Blume–Emery–Griffiths model on the stretched triangular lattice, with J₁, J₂, J₄, K₁, h and D

The infinite stretched triangular lattice consists of the integer points (x, y) with x + y even, with metric R² = x² + 5y². Each site has a spin S = 0 or ±1, and H = Σ J SᵢSⱼ + Σ K Sᵢ²Sⱼ² + Σ D Sᵢ² − Σ h Sᵢ, counting each pair once, with couplings labelled by symmetry class.

class | R² | example | pairs per site
1 | 4 | (0,0) to (2,0) | 1
2 | 6 | (0,0) to (1,1) | 2
4 | 16 | (0,0) to (4,0) | 1

Bound the ground-state energy per site, E₀, for (J₁, J₂, J₄, K₁, h, D) = (6, 5, −4, −5, 19, 5), (8, 6, −4, 1, 17, 2), (−4, 2, 1, 4, 7, 2) and (6, 3, 1, 2, 4, 1).

With spatial averages M = ⟨S⟩, Q = ⟨S²⟩, C = ⟨SᵢSⱼ⟩ and X = ⟨Sᵢ²Sⱼ²⟩, the energy per site is E = J₁C₁ + 2J₂C₂ + J₄C₄ + K₁X₁ − hM + DQ. An inequality that holds in every state of a small cluster can be averaged over all the cluster's symmetry images. That makes it a linear constraint on these moments in any configuration, periodic or not. Below, a, b, c, … are the values on a cluster's sites, in order, and brackets give the classes of their pairs. Each step adds a constraint that the last optimum violates, and minimizes E again. The steps were picked from a wider search, with the final certificate known.

For (6, 5, −4, −5, 19, 5), E = −19M + 5Q + 6C₁ + 10C₂ − 4C₄ − 5X₁. Term by term, E ≥ −44 at the moments (M, Q, C₁, C₂, C₄, X₁) = (1, 0, −1, −1, 1, 1).
On the site a (0,0), the integer N = a has ⟨N⟩ = M and ⟨N²⟩ = Q, so N(N−1) ≥ 0 gives L₁ = −M + Q ≥ 0. It was −1 at the last optimum; now linear programming gives E ≥ −39 at (1, 1, −1, −1, 1, 1).
On (0,0), (2,0) [in class 1], (a+b−1)(a+b−2) ≥ 0 gives L₂ = 1 − 3M + Q + C₁ ≥ 0. It was −2; now E ≥ −27 at (1, 1, 1, −1, 1, 1).
On (0,0), (1,1) [in class 2], (a+b)(a+b−1) ≥ 0 gives L₃ = −M + Q + C₂ ≥ 0. It was −1; now E ≥ −23 at (1/3, 1, −1, −2/3, 1, 1).
On the sites of L₂, (a+b)(a+b−1) ≥ 0 gives L₄ = −M + Q + C₁ ≥ 0. It was −1/3; now E ≥ −43/2 at (1/2, 1, −1/2, −1/2, 1, 1).
On the sites of L₂, −a − b + a² + b² + ab − a²b² ≥ 0 in all 3² states, so L₅ = −2M + 2Q + C₁ − X₁ ≥ 0. It was −1/2; now E ≥ −20 at (0, 1, −1, −1, 1, 1).
On the triangle a (0,0), b (2,0), c (1,1) [ab in class 1; ac, bc in 2], (a+b+c)(a+b+c−1) ≥ 0 gives L₆ = −3M + 3Q + 2C₁ + 4C₂ ≥ 0. It was −3; now E ≥ −91/5 at (3/5, 1, 1/5, −2/5, 1, 1).
On the sites of L₃, −a − b + ab ≥ −1 in all 3² states, so L₇ = 1 − 2M + C₂ ≥ 0. It was −3/5; now E ≥ −47/3 at (1/3, 1, −1/3, −1/3, 1, 1).
On a (−2,0), b (0,0), c (2,0), d (−1,1), e (1,1), add these lines, whose means follow the arrows:
  −(a + c) − 2(b + d + e) → −8M
  3(a² + c²) + 2(b² + d² + e²) → 12Q
  2de + ab + bc → 4C₁
  2(ad + bd + be + ce) → 8C₂
  −4ac → −4C₄
  −(a²b² + b²c²) − 2d²e² → −4X₁
Over 3⁵ states the least sum is 0, so L₈ = −2M + 3Q + C₁ + 2C₂ − C₄ − X₁ ≥ 0. It was −2/3; now E ≥ −14 at (1/2, 1, −1/2, 0, 1, 1/2).
On the sites of L₂, −a² − b² + a²b² ≥ −1 in all 3² states, so L₉ = 1 − 2Q + X₁ ≥ 0. It was −1/2; now E ≥ −27/2 at (1/2, 1, 0, 0, 1, 1).
The certificate is E + 27/2 = (11/4)L₅ + (7/2)L₇ + (13/4)L₈ + L₉ + (33/4)(1 − Q) + (3/4)(1 − C₄), in which no term is negative. From above, a search of periodic cells suggests S = −1 at (0,0); otherwise S = +1, with periods (4,0), (2,2) (4-site cell). Per cell SᵢSⱼ sums to 0 over 4, 0 over 8 and 4 over 4 pairs, which matches the optimum, so E₀ = −27/2.
Relative to the ordering energy (a uniformly random configuration’s energy minus this one’s), 10/9 + 27/2 = 263/18, the gap went 209%, 175%, 92%, 65%, 55%, 44%, 32%, 15%, 3.4%, 0, and dropping one constraint reopens it to 7.5% (L₅), 24% (L₇), 15% (L₈) or 3.4% (L₉). For general couplings the multipliers are (2J₁ − 4J₂ + h)/4 on L₅, (h − 2J₁)/2 on L₇, (2J₁ + 4J₂ − h)/4 on L₈, J₁ + K₁ on L₉, (2J₁ + 4J₂ − 8K₁ − h − 4D)/4 on (1 − Q) and (h − 2J₁ − 4J₂ − 4J₄)/4 on (1 − C₄). Varying h alone, the proof holds for 16 ≤ h ≤ 32. Above 32 the structure is beaten by S = +1 everywhere, with moments (1, 1, 1, 1, 1, 1).

For (8, 6, −4, 1, 17, 2), E = −17M + 2Q + 8C₁ + 12C₂ − 4C₄ + X₁. With L₁ to L₉, E ≥ −32/3 at (1/3, 1, −1/3, −1/3, 1/3, 1).
On the sites of L₈, add:
  −(a + c) − 2(b + d + e) → −8M
  2(b² + d² + e²) + a² + c² → 8Q
  2de + ab + bc → 4C₁
  2(ad + bd + be + ce) → 8C₂
  −2ac → −2C₄
  −(a²b² + b²c²) − 2d²e² → −4X₁
Over 3⁵ states the least sum is −2, so L₁₀ = 1 − 4M + 4Q + 2C₁ + 4C₂ − C₄ − 2X₁ ≥ 0. It was −2/3; now E ≥ −10 at (3/7, 5/7, −1/7, −1/7, 3/7, 3/7).
On the sites of L₈, add:
  −3(a + c) − 4(d + e) − 6b → −20M
  2b² + a² + c² → 4Q
  3(ab + bc) + 2de → 8C₁
  4(ad + bd + be + ce) → 16C₂
  −2ac → −2C₄
  2d²e² + a²b² + b²c² → 4X₁
Over 3⁵ states the least sum is −6, so L₁₁ = 3 − 10M + 2Q + 4C₁ + 8C₂ − C₄ + 2X₁ ≥ 0. It was −8/7; now E ≥ −146/15 at (7/15, 13/15, −1/15, −1/15, 11/15, 11/15).
On a (−2,0), b (0,0), c (2,0), d (−1,1), e (1,1), f (3,1), add:
  −(a + f) − 3(b + c + d + e) → −14M
  4(c² + d²) + 3(b² + e²) + a² + f² → 16Q
  3(bc + de) → 6C₁
  3(bd + be + ce) + 2(ad + cf) → 13C₂
  −2(ac + df) → −4C₄
  −3(b²c² + d²e²) → −6X₁
Over 3⁶ states the least sum is −1, so L₁₂ = 1 − 14M + 16Q + 6C₁ + 13C₂ − 4C₄ − 6X₁ ≥ 0. It was −4/15; now E ≥ −106/11 at (3/11, 9/11, −5/11, −1/11, 7/11, 7/11).
The certificate is E + 106/11 = (24/11)L₅ + (19/11)L₈ + (90/11)L₉ + (15/22)L₁₀ + (3/22)L₁₁ + (4/11)L₁₂. Take S = 0 where x ≡ 0, 5 mod 11; S = −1 for 1, 4, 8; otherwise S = +1 (11-site cell). Per cell SᵢSⱼ sums to −5 over 11, −2 over 22 and 7 over 11 pairs, which matches the optimum, so E₀ = −106/11.
Relative to the ordering energy, 16/9 + 106/11 = 1130/99, the gap went 9.0%, 3.2%, 0.85%, 0, and dropping one constraint reopens it to 7.6% (L₅), 1.7% (L₈), 16% (L₉), 1.4% (L₁₀), 0.27% (L₁₁) or 0.85% (L₁₂). The simpler choice of S = −1 at (0,0); otherwise S = +1, with periods (4,0), (2,2) (4-site cell) has moments (1/2, 1, 0, 0, 1, 1), so the certificate's nonzero term is L₁₁ = 1, and it lies (3/22)·1 = 3/22 above the lower bound.

For (−4, 2, 1, 4, 7, 2), E = −7M + 2Q − 4C₁ + 4C₂ + C₄ + 4X₁. With L₁ to L₁₂, E ≥ −15/2 at (1/2, 1/2, 1, 0, −1, 0).
On (0,0), (4,0) [in class 4], (a+b−1)(a+b−2) ≥ 0 gives L₁₃ = 1 − 3M + Q + C₄ ≥ 0. It was −1; now E ≥ −13/2 at (1/2, 1/2, 1, 0, 0, 0).
On the sites of L₂, −ab + a²b² ≥ 0 in all 3² states, so L₁₄ = −C₁ + X₁ ≥ 0. It was −1; now E ≥ −13/4 at (1/4, 3/4, 1, −1/2, −1, 1).
On the sites of L₁₃, (a+b)(a+b−1) ≥ 0 gives L₁₅ = −M + Q + C₄ ≥ 0. It was −1/2; now E ≥ −3 at (0, 1, 1, −1, −1, 1).
On (−2,0), (0,0), (2,0) [ab, bc in 1; ac in 4], (a−b+c)(a−b+c−1) ≥ 0 gives L₁₆ = −M + 3Q − 4C₁ + 2C₄ ≥ 0. It was −3; now E ≥ −21/8 at (3/8, 5/8, 1/4, −1/4, −1/4, 1/4).
On the sites of L₆, −2a − 2b − 3c + c² + ab + 2ac + 2bc + a²b² ≥ −2 in all 3³ states, so L₁₇ = 2 − 7M + Q + C₁ + 4C₂ + X₁ ≥ 0. It was −1/2; now E ≥ −9/4 at (1/4, 3/4, 1/2, −1/2, 0, 1/2).
On a cluster of 5 sites, optimized weights (not listed), checked on all 3⁵ states, give L₁₈ = 14 − 37M + 5Q − 2C₁ + 24C₂ + 2C₄ + 6X₁ ≥ 0. It was −3/2; now E ≥ −11/5 at (1/5, 3/5, 1/5, −2/5, −2/5, 1/5).
The certificate is E + 11/5 = (2/5)L₃ + (1/3)L₉ + (83/30)L₁₄ + (7/15)L₁₆ + (7/10)L₁₇ + (1/30)L₁₈. Take S = −1 where x ≡ 0 mod 5; S = +1 for 1, 4; otherwise S = 0 (5-site cell). Per cell SᵢSⱼ sums to 1 over 5, −4 over 10 and −2 over 5 pairs, which matches the optimum, so E₀ = −11/5.
Relative to the ordering energy, 28/9 + 11/5 = 239/45, the gap went 99.8%, 81%, 20%, 15%, 8.0%, 0.94%, 0, and dropping one constraint reopens it to 39% (L₁₄), 9.4% (L₁₆), 2.5% (L₁₇) or 0.94% (L₁₈). Dropping just L₃ or L₉ costs nothing. As C₄ = −2/5 + (14/5)L₃ + (7/3)L₉ − (49/30)L₁₄ + (23/30)L₁₆ + (9/10)L₁₇ − (4/15)L₁₈, any configuration within ε of E₀ has −2/5 − 8ε ≤ C₄ ≤ −2/5 + 7ε.

For (6, 3, 1, 2, 4, 1), E = −4M + Q + 6C₁ + 6C₂ + C₄ + 2X₁. With L₁ to L₁₈, E ≥ −25/4 at (−1, 1/2, −1, −5/8, −1, 0).
On the sites of L₂, ab + a²b² ≥ 0 in all 3² states, so L₁₉ = C₁ + X₁ ≥ 0. It was −1; now E ≥ −6 at (−1, 1, −1, −1, −1, 1).
On the sites of L₆, a² + b² + ab + ac + bc − a²b² ≥ 0 in all 3³ states, so L₂₀ = 2Q + C₁ + 2C₂ − X₁ ≥ 0. It was −2; now E ≥ −25/6 at (1/6, 5/6, −2/3, −1/6, −2/3, 2/3).
On the sites of L₁₆, (a+b+c)(a+b+c−1) ≥ 0 gives L₂₁ = −3M + 3Q + 4C₁ + 2C₄ ≥ 0. It was −2; now E ≥ −19/6 at (1/6, 5/6, −2/3, −1/6, 1/3, 2/3).
On the straight row a (−8,0), b (−6,0), c (−4,0), d (−2,0), e (0,0), f (2,0), g (4,0), k (6,0), l (8,0), add:
  −(a + l) − 2(b + c + d + e + f + g + k) → −16M
  b² + k² → 2Q
  3(bc + cd + de + ef + fg + gk) + 2(ab + kl) → 22C₁
  ac + bd + ce + df + eg + fk + gl → 7C₄
  b²c² + c²d² + d²e² + e²f² + f²g² + g²k² → 6X₁
Over 3⁹ states the least sum is −7, so L₂₂ = 7 − 16M + 2Q + 22C₁ + 7C₄ + 6X₁ ≥ 0. It was −7/3; now E ≥ −82/27 at (1/27, 19/27, −11/27, −8/27, −5/27, 11/27).
The certificate is E + 82/27 = (79/108)L₆ + (143/54)L₉ + (5/9)L₁₉ + (83/54)L₂₀ + (11/36)L₂₁ + (1/18)L₂₂. Take S = −1 where x ≡ 0 mod 3; S = +1 for 2; otherwise S = 0 (3-site cell). Per cell SᵢSⱼ sums to −1 over 3, −2 over 6 and −1 over 3 pairs, and the moments are (0, 2/3, −1/3, −1/3, −1/3, 1/3), so −82/27 ≤ E₀ ≤ −3. The gap, (1/18)·(2/3) = 1/27, comes from L₂₂ = 2/3. The search did not close it.
Relative to the ordering energy, 14/9 + 3 = 41/9, the gap went 71%, 66%, 26%, 3.7%, 0.81%, and dropping one constraint widens it to 8.1% (L₆), 41% (L₉), 6.4% (L₁₉), 66% (L₂₀), 3.3% (L₂₁) or 3.7% (L₂₂). The simpler choice of S = −1 where x − y ≡ 0 mod 4; otherwise S = +1 (2-site cell) has moments (0, 1, −1, 0, 1, 1), so the certificate's nonzero terms are L₆ = 1 and L₂₁ = 1, and it lies (79/108)·1 + (11/36)·1 = 28/27 above the lower bound.

The searches whose results were kept took 2 s.